Which solvable potential comes closest to a Klapisch-type model potential?

In the continuum in three dimensions, H = −½∇² + V(r) in atomic units, with V(r) = −(1 + 18e^(−4r) + 10r e^(−2r))/r. With n radial nodes, bound the levels (n = 0, ℓ = 3), (n = 1, ℓ = 2), (n = 2, ℓ = 1) and (n = 0, ℓ = 6) by pointwise comparison with solvable potentials. Errors, in brackets, are relative to the binding energy.

Bounds are rounded outwards (lower ones down, upper ones up). Errors and the gap come from the printed numbers; errors marked "under" are worst cases, rounded up.

Let U be V plus the centrifugal term. If U − W ≥ c everywhere, min–max puts each level above c plus W's level, and U − W ≤ c puts it below. Each c is proved in interval arithmetic, for rounded parameters. Only some of the forms tried are listed. On each side the last is the best, leaving aside any that barely improves on a simpler one. Errors are measured from the middle of the node count's interval.

For n = 0, ℓ = 3, U = −(1 + 18e^(−4r) + 10r e^(−2r))/r + 6/r², and a validated node count gives −0.03125545 < E < −0.03125544.
- The Kratzer form, W = ½[s(s − 1)/r² − b/r], has the level ½[−b²/(2n + 2s)²]. With s = 3.26 and b = 1.39: W = 3.6838/r² − 0.695/r and U − W ≥ −0.01005, tightest at r ≈ 15. Adding ½[−(1.39/6.52)²] ≈ −0.02273 gives E ≥ −0.0328 (4.9%).
- The Pöschl–Teller form, W = ½[α²s(s − 1)/sinh²(αr) − α²b(b + 1) sech²(αr)], has the level ½[−α²(b − s − 2n)²] if b > s + 2n. With α = 0.063, s = 2.69 and b = 4.65: W = 0.00902173545/sinh²(0.063r) − 0.05213777625 sech²(0.063r) and U − W ≥ −0.024082, tightest at r ≈ 10 and 21. Adding ½[−(0.063·1.96)²] ≈ −0.007624 gives E ≥ −0.03171 (1.5%).
- The oscillator form, W = ½[s(s − 1)/r² + b²r²], has the level ½[b(4n + 2s + 1)]. With s = 4 and b = 0.0111: W = 6/r² + 0.000061605r² and U − W ≤ −0.07464, tightest at r ≈ 20. Adding ½[0.0111·9] ≈ 0.04995 gives E ≤ −0.0246 (21%).
- Pöschl–Teller, with α = 0.045, s = 4 and b = 9.16: W = 0.01215/sinh²(0.045r) − 0.09422892 sech²(0.045r) and U − W ≤ 0.00002, tightest at r ≈ 18 and ∞. Adding ½[−(0.045·5.16)²] ≈ −0.02696 gives E ≤ −0.0269 (14%).
- Coulomb, with s = 4 and b = 2: W = 6/r² − 1/r and U − W ≤ 0, tightest at r = ∞. Adding ½[−(2/8)²] ≈ −0.03125000 gives E ≤ −0.0312500 (0.017%).
- From above, the search found no gain from moving s away from 4 in the Coulomb form.
The gap is 1.5%. This is how far the two best curves lie from U:
r | 7.9 | 12 | 17 | 24 | 32
probability inside r | 2% | 15% | 48% | 85% | 98%
Pöschl–Teller, below | 0.001170 | 0.000190 | 0.000192 | 0.000113 | 0.001600
Coulomb, above | 0.000001 | 4×10⁻¹⁰ | under 10⁻¹² | under 10⁻¹² | under 10⁻¹²

For n = 1, ℓ = 2, U = −(1 + 18e^(−4r) + 10r e^(−2r))/r + 3/r², and a validated node count gives −0.031834 < E < −0.031833.
- Kratzer, with s = 1.76 and b = 1.24: W = 0.6688/r² − 0.62/r and U − W ≥ −0.01549, tightest at r ≈ 12. Adding ½[−(1.24/5.52)²] ≈ −0.02523 gives E ≥ −0.0408 (28%).
- Pöschl–Teller, with α = 0.072, s = 1.49 and b = 5.03: W = 0.0018924192/sinh²(0.072r) − 0.0786176928 sech²(0.072r) and U − W ≥ −0.02744, tightest at r ≈ 6.2 and 23. Adding ½[−(0.072·1.54)²] ≈ −0.00615 gives E ≥ −0.0336 (5.5%).
- Oscillator, with s = 3 and b = 0.00599: W = 3/r² + 0.00001794005r² and U − W ≤ −0.04947, tightest at r ≈ 30. Adding ½[0.00599·11] ≈ 0.03295 gives E ≤ −0.0165 (48%).
- Pöschl–Teller, with α = 0.035, s = 3 and b = 10.7: W = 0.003675/sinh²(0.035r) − 0.076678875 sech²(0.035r) and U − W ≤ 0.00023, tightest at r ≈ 22 and ∞. Adding ½[−(0.035·5.7)²] ≈ −0.01990 gives E ≤ −0.0196 (38%).
- Coulomb, with s = 3 and b = 2: W = 3/r² − 1/r and U − W ≤ 0, tightest at r = ∞. Adding ½[−(2/8)²] ≈ −0.031250 gives E ≤ −0.03125 (1.8%).

For n = 2, ℓ = 1, U = −(1 + 18e^(−4r) + 10r e^(−2r))/r + 1/r², and a validated node count gives −0.07817 < E < −0.07816.
- The Eckart form, W = ½[s(s − 1)α²/sinh²(αr) − bα coth(αr)], has the level ½[−b²/(2n + 2s)² − α²(n + s)²] if b > 2α(n + s)². With α = 0.65, s = 1.26 and b = 14.3: W = 0.0692055/sinh²(0.65r) − 4.6475 coth(0.65r) and U − W ≥ 4.49919, tightest at r ≈ 4.6. Adding ½[−(14.3/6.52)² − 2.119²] ≈ −4.65026 gives E ≥ −0.1511 (93%).
- Coulomb, with s = 2 and b = 2: W = 1/r² − 1/r and U − W ≤ 0, tightest at r = ∞. Adding ½[−(2/8)²] ≈ −0.03125 gives E ≤ −0.0312 (60%).

For n = 0, ℓ = 6, U = −(1 + 18e^(−4r) + 10r e^(−2r))/r + 21/r², and a validated node count gives −0.0102040817 < E < −0.0102040816.
- Kratzer, with s = 6.65 and b = 1.82: W = 18.78625/r² − 0.91/r and U − W ≥ −0.0009148, tightest at r ≈ 49. Adding ½[−(1.82/13.3)²] ≈ −0.0093629 gives E ≥ −0.010278 (0.72%).
- Pöschl–Teller, with α = 0.02, s = 4.7 and b = 8.32: W = 0.003478/sinh²(0.02r) − 0.01550848 sech²(0.02r) and U − W ≥ −0.0076307, tightest at r ≈ 35 and 62. Adding ½[−(0.02·3.62)²] ≈ −0.0026209 gives E ≥ −0.010252 (0.47%).
- Oscillator, with s = 7 and b = 0.00242: W = 21/r² + 0.0000029282r² and U − W ≤ −0.02703, tightest at r ≈ 56. Adding ½[0.00242·15] ≈ 0.01815 gives E ≤ −0.0088 (14%).
- Pöschl–Teller, with α = 0.015, s = 7 and b = 16.2: W = 0.004725/sinh²(0.015r) − 0.031347 sech²(0.015r) and U − W ≤ 0.000168, tightest at r ≈ 53. Adding ½[−(0.015·9.2)²] ≈ −0.009522 gives E ≤ −0.00935 (8.4%).
- Coulomb, with s = 7 and b = 2: W = 21/r² − 1/r and U − W ≤ 0, tightest at r = ∞. Adding ½[−(2/14)²] ≈ −0.010204081633 gives E ≤ −0.01020408163 (under 7×10⁻⁷%).

By these comparisons, the step from (n = 2, ℓ = 1) up to (n = 1, ℓ = 2) is between −0.01 and 0.12, which leaves their order open.